Ground-state bootstrap of coupled anharmonic modes

On the whole of ℝ⁴, with ħ = 1, H = 0.5p_x² + 0.125p_y² + 0.5p_z² + 0.5p_w² + V and
  V = x² + 0.5x⁴ + 2y² + 0.25y⁴ + 0.1z⁴ + 2w² + z²w² + 0.5x²y + 0.25xy − 0.25xz³.
Bound the ground energy E₀ on both sides.

Bounds, including derived ones, are rounded outwards (lower ones down, upper ones up). Widths, growth factors and percentages come from the printed numbers, and keep two significant digits.

The ground state is invariant under w → −w. The partial derivatives of V are
  V_x = 2x³ − 0.25z³ + xy + 2x + 0.25y
  V_y = y³ + 0.5x² + 0.25x + 4y
  V_z = −0.75xz² + 0.4z³ + 2zw²
  V_w = 2z²w + 4w
Stationarity, ⟨[H, O]⟩ = 0, gives
  O = xp_x: ⟨p_x²⟩ = 2⟨x⁴⟩ − 0.25⟨xz³⟩ + ⟨x²y⟩ + 2⟨x²⟩ + 0.25⟨xy⟩
  O = yp_y: ⟨p_y²⟩ = 4⟨y⁴⟩ + 2⟨x²y⟩ + ⟨xy⟩ + 16⟨y²⟩
  O = zp_z: ⟨p_z²⟩ = −0.75⟨xz³⟩ + 0.4⟨z⁴⟩ + 2⟨z²w²⟩
  O = wp_w: ⟨p_w²⟩ = 2⟨z²w²⟩ + 4⟨w²⟩
  O = p_x: 2⟨x³⟩ − 0.25⟨z³⟩ + ⟨xy⟩ + 2⟨x⟩ + 0.25⟨y⟩ = 0
  O = p_y: ⟨y³⟩ + 0.5⟨x²⟩ + 0.25⟨x⟩ + 4⟨y⟩ = 0
So E₀ = ⟨ε⟩, with ε = 1.5x⁴ − 0.75xz³ + 0.75y⁴ + 0.3z⁴ + 3z²w² + 1.25x²y + 2x² + 0.5xy + 4y² + 4w².

Every state has ⟨O†O⟩ ≥ 0, and the ground state also has ⟨O†[H, O]⟩ ≥ 0, as O cannot lower its energy. For O = ∂_x + W, with a polynomial W, these are ⟨P⟩ ≥ 0 and ⟨N⟩ ≥ 0, where
  P = xV_x + W² − W_x, N = ½V_xx − 2WV_x + 0.5W_x² + 0.125W_y² + 0.5W_z² + 0.5W_w², and likewise in the other variables, with their own ⟨p²⟩ from above as the first term of P.

From below:
  O = ∂_x + 1.5x + 0.1y − 0.12z + 0.02xy + 0.01xz − 0.01y² + 0.05yz: P₁ = 2x⁴ + 0.0004x²y² + 0.0004x²yz + 0.0001x²z² − 0.0004xy³ + 0.0018xy²z + 0.001xyz² − 0.25xz³ + 0.0001y⁴ − 0.001y³z + 0.0025y²z² + 1.06x²y + 0.03x²z − 0.026xy² + 0.1472xyz − 0.0024xz² − 0.002y³ + 0.0124y²z − 0.012yz² + 4.25x² + 0.55xy − 0.36xz + 0.01y² − 0.024yz + 0.0144z² − 0.02y − 0.01z − 1.5
  O = ∂_y + 0.02 + 0.1x + 4.1y + 0.01z + 0.47x² + 0.01xy − 0.1xz − 0.04y² + 0.01yz: P₂ = 0.2209x⁴ + 0.0094x³y − 0.094x³z − 0.0375x²y² + 0.0074x²yz + 0.01x²z² − 0.0008xy³ + 0.0082xy²z − 0.002xyz² + 4.0016y⁴ − 0.0008y³z + 0.0001y²z² + 0.094x³ + 5.856x²y − 0.0106x²z + 0.074xy² − 0.8178xyz − 0.002xz² − 0.328y³ + 0.0812y²z + 0.0002yz² + 0.0288x² + 1.8204xy − 0.002xz + 32.8084y² + 0.0824yz + 0.0001z² − 0.006x + 0.244y − 0.0096z − 4.0996
  O = ∂_z + 0.01 − 0.12x + 0.01y + 0.49z − 0.02x² + 0.05xy + 0.01xz − 0.03y² + 0.02yz: P₃ = 0.0004x⁴ − 0.002x³y − 0.0004x³z + 0.0037x²y² + 0.0002x²yz + 0.0001x²z² − 0.003xy³ + 0.0014xy²z + 0.0004xyz² − 0.75xz³ + 0.0009y⁴ − 0.0012y³z + 0.0004y²z² + 0.4z⁴ + 2z²w² + 0.0048x³ − 0.0124x²y − 0.022x²z + 0.0082xy² + 0.0444xyz + 0.0098xz² − 0.0006y³ − 0.029y²z + 0.0196yz² + 0.014x² − 0.0014xy − 0.1174xz − 0.0005y² + 0.0102yz + 0.2401z² − 0.0124x − 0.0198y + 0.0098z − 0.4899
  O = ∂_w + 2w: P₄ = 2z²w² + 8w² − 2
  ε − 0.5P₁ − 0.125P₂ − 0.5P₃ − 0.5P₄ = 0.4721875x⁴ − 0.000175x³y + 0.01195x³z + 0.0026375x²y² − 0.001225x²yz − 0.00135x²z² + 0.0018xy³ − 0.002625xy²z − 0.00045xyz² − 0.25xz³ + 0.2493y⁴ + 0.0012y³z − 0.0014625y²z² + 0.1z⁴ + z²w² − 0.01415x³ − 0.0058x²y − 0.002675x²z − 0.00035xy² + 0.006425xyz − 0.00345xz² + 0.0423y³ − 0.00185y²z − 0.003825yz² − 0.1356x² − 0.00185xy + 0.23895xz − 0.1058y² − 0.0034yz − 0.1272625z² + 0.00695x − 0.0106y + 0.0013z + 2.5074
This is 2.36 plus a sum of squares, whose exact Gram blocks have sizes 10 and 1.
Hence E₀ ≥ 2.36.

Give weight 1 to x, y, z and w and weight 2 to each momentum. Both conditions, for all O up to a total weight, and stationarity, for products of two such O, form a semidefinite program in the moments. Its least and greatest ⟨H⟩ bound E₀, and its duals are checked exactly. The width between the bounds is relative to the zero-point energy, E₀ − min V ≈ 2.77.

constraints | free moments | lower | upper | width | seconds
⟨V⟩ with position moments only | 45 | −0.0001 | none | — | 0.1
weight 2, without ⟨O†[H, O]⟩ ≥ 0 | 39 | 2.41 | none | — | 0.1
weight 2 (19 operators) | 63 | 2.41 | 3.73 | 0.48 | 0.3
weight 3 (55 operators) | 233 | 2.7704 | 2.7944 | 0.0087 | 14

Trial states give E₀ ≤ 2.789 (Hartree product) and E₀ ≤ 2.7722 (15 oscillator states a variable).

With constraints left out at weight 3, each bound's distance from the opposite end of the best interval, [2.7704, 2.7722], grows by the factor in brackets:

restriction | lower | upper
momenta appear in no product | 2.7665 (×3.2) | 3.10 (×14)
⟨O†O⟩ only without momenta | 1.72 (×580) | 3.12 (×15)
⟨O†[H, O]⟩ ≥ 0 only to weight 2, stationarity kept | 2.41 (×200) | 3.73 (×40)
no O of weight 3 acts on x | 2.65 (×68) | 3.00 (×9.6)
no O of weight 3 acts on y | 2.7627 (×5.3) | 2.807 (×1.5)

The same constraints bound other means. The further columns are uncertified.

mean of | certified at weight 3 | a loose optimum at weight 2, without ⟨O†[H, O]⟩ ≥ 0 | Hartree product state
x | [0.0007, 0.0071] | 0.0051 | 0.0023
y | [−0.03189, −0.03104] | −0.039 | −0.031
z | [−0.016, 0.019] | 0.0025 | 0.00080
x² | [0.2692, 0.2753] | 0.34 | 0.27
y² | [0.12112, 0.12137] | 0.13 | 0.12
z² | [0.511, 0.551] | 1.05 | 0.50
w² | [0.2230, 0.2269] | 0.25 | 0.22
xy | [−0.00652, −0.00551] | −0.0090 | 0 within 10⁻⁴
z²w² | [0.103, 0.116] | 0 within 10⁻⁴ | 0.11

The covariance of x and y is in [−0.0065, −0.0052], so they are anticorrelated. O = w has zero mean, ⟨O[H, O]⟩ ≤ 0.5001 and ⟨O²⟩ ≥ 0.223, so E₁ − E₀ ≤ 2.243 (diagonalization gives 0.924). A Gaussian with variances 0.27, 0.12, 0.49 and 0.22, centred at (0, −0.03, 0, 0), gives E₀ ≤ 2.7946, above the best upper bound by 0.81% of the zero-point energy.